The dipole moment μ_z of 1,8-naphthalimide from energy bounds alone

1,8-Naphthalimide, C₁₂H₇NO₂, has the SMILES O=C1NC(=O)c2cccc3cccc1c23, whose order numbers its heavy atoms. It is held planar, with these (y, z) in Å and their images under y → −y: O1 (2.27, −2.84), C2 (1.26, −2.16), N3 (0, −2.77), C6 (−1.24, −0.68), C7 (−2.43, 0.02), C8 (−2.44, 1.43), C9 (−1.25, 2.13), C10 (0, 1.45), C15 (0, 0.02). Hydrogens lie on the outer bisectors, with N–H = 1.01 Å and C–H = 1.09 Å. Ĥ is the Coulomb Hamiltonian of 8 of its 16 valence π electrons (94 electrons in all are frozen) in 8 orbitals: π₅² π₆² π₇² π₈² of Hartree–Fock (RHF) in 6-31G, and the lowest 4 of the 7 virtual π combinations closest to the STO-3G space. Its rounded integrals define a finite-basis problem, not the continuum one. Energies are in mEh, with totals counted from E(RHF) = −662.473 Eh. The Fock levels are π₅ −420 (43% on N3), π₆ −415 (16% each on O1 and O5), π₇ −350 (21% on C10), π₈ −322 (18% each on C14 and C6), π₉ 88 (14% each on C11 and C9), π₁₀ 179 (31% on C15), π₁₁ 193 (12% each on C13 and C7) and π₁₂ 233 (20% each on C2 and C4). Percentages are uncertified weights of orbitals on atoms and, below, of vectors in excitations i → a of the RHF determinant (only the largest are listed).

ψ is the lowest of 900 ¹A₁ states (in C₂v), and A is the dipole moment μ_z, Σqz over all charges q, about the centre of nuclear charge (in D). Operators are projected on these states. Enclose ⟨A⟩ in ψ from the concavity of the lowest energy of Ĥ + λA, using a sharp floor under the second level and these trial states, found anew at each λ in fixed orbitals: configuration interaction truncated by excitation rank. Bounds are rounded outwards. Widths are taken from the printed bounds; other table entries, intermediate steps and diagnostics use unrounded values.

As exceptions, the worked example's bounds on ⟨A⟩, its δ, each λ* and ratios quoted in the text come from the printed numbers. The Ritz bound U is rounded up, and Temple's L down.

Shell by shell, RHF gives 11.020 (frozen electrons) + 2×5.377 (π₅) + 2×1.621 (π₆) − 2×5.524 (π₇) − 2×3.837 (π₈) ≈ 6.29. A's spectrum lies between A₋ = −42.7 and A₊ = 52.4. With ψ as a trial state, the lowest ¹A₁ level of Ĥ + λ(A − 6.3) obeys E₀(λ) ≤ E₀(0) + λ(⟨A⟩ − 6.3). So ⟨A⟩ is enclosed by a Ritz bound U ≥ E₀(0) and Temple's L = E − σ²/(β − E) ≤ E₀(±λ), where E and σ are a trial state's mean energy and spread. β is the second level (at λ = 0, 88% π₈ → π₉) rounded down, and is proved by an untimed Cholesky factorization after lifting the lowest state. λ is in mEh per D.

CISDT (289 functions) has U = −40.86. At λ = 5, L = −46.196 − 43.775²/(229 + 46.196) ≈ −53.16, so ⟨A⟩ ≥ 6.3 + (−53.16 + 40.86)/5 ≈ 3.8. At λ = −5, L = −45.287 − 42.280²/(198 + 45.287) ≈ −52.64, so ⟨A⟩ ≤ 6.3 + (−40.86 + 52.64)/5 ≈ 8.7.
λ | E | σ | β | L | ⟨A⟩
−20 | −133.66 | 31.1 | 67 | −138.50 | ≤ 11.2
−10 | −61.02 | 37.0 | 163 | −67.13 | ≤ 9.0
−5 | −45.29 | 42.3 | 198 | −52.64 | ≤ 8.7
−2 | −41.39 | 44.1 | 213 | −49.03 | ≤ 10.4
−1 | −40.93 | 44.4 | 217 | −48.58 | ≤ 14.1
0 | −40.87 | 44.6 | 221 | −48.47 | –
1 | −41.20 | 44.7 | 224 | −48.72 | ≥ −1.6
2 | −41.90 | 44.6 | 226 | −49.34 | ≥ 2.0
5 | −46.20 | 43.8 | 229 | −53.16 | ≥ 3.8
10 | −60.07 | 40.8 | 222 | −65.98 | ≥ 3.7
20 | −110.31 | 34.8 | 73 | −116.91 | ≥ 2.4

Summed over excited states, the uncertified curvature −E₀″(0) is χ = 2×4.48²/264 (88% π₈ → π₉) + 2×3.13²/372 (50% π₈ → π₁₂) + 2×3.17²/427 (27% π₈² → π₉²) + 2×4.13²/442 (48% π₅ → π₁₁) + … ≈ 0.380. If the uncertainty δ = U − L(0) = 7.61 and χ stayed constant, ±λ would give a width of 2δ/λ + χλ, which is least, 4.8, at λ* = √(15.22/0.380) ≈ 6.3. Of the actual 4.9, rounding aside, about 48% comes from the errors of L, 40% from curvature and the rest from the error of U.

For each trial space, trying round λ in a range set by λ*, the excitation gap and A's spread, and with the width in units of 0.139, the distance from RHF's 6.294 to the uncertified true 6.155:
trial | dimension | ms each | δ | λ* | best λ tried | lower | upper | width
RHF | 1 | <0.1 | 140 | 27 | ±10 | −12 | 31 | 310
CISD | 81 | 0.4 | 9.2 | 7.0 | ±5 | 3.1 | 9.5 | 46
CISDT | 289 | 4 | 7.6 | 6.3 | ±5 | 3.8 | 8.7 | 35
CISDTQ | 611 | 22 | 0.19 | 1.0 | ±1 | 5.77 | 6.54 | 5.5
CISDTQ5 | 819 | 51 | 0.12 | 0.79 | ±1 | 5.85 | 6.47 | 4.5
CISDTQ56 | 891 | 65 | 0.00074 | 0.062 | ±0.05 | 6.130 | 6.180 | 0.36

From CISDT to CISDTQ56, δ shrinks 10000-fold and the width 98-fold. The RHF value, 6.2942, is first excluded by CISDTQ56, and that proves that correlation in this space lowers ⟨A⟩ by 0.114 to 0.165 D. ⟨A⟩ is positive, as CISD is the first to prove. Of the uncertified shift, −0.139, changes of occupation (chiefly π₇ −0.039, π₈ −0.048, π₉ +0.048, π₁₀ +0.037 and π₁₁ +0.025) supply 0.083. The other −0.222 is off-diagonal, A_pq times the density matrix, with its largest terms from π₈–π₉ (2×4.62×(−0.0243) ≈ −0.22), π₉–π₁₂ (2×6.98×(−0.0126) ≈ −0.18) and π₅–π₆ (2×7.71×0.00600 ≈ 0.093).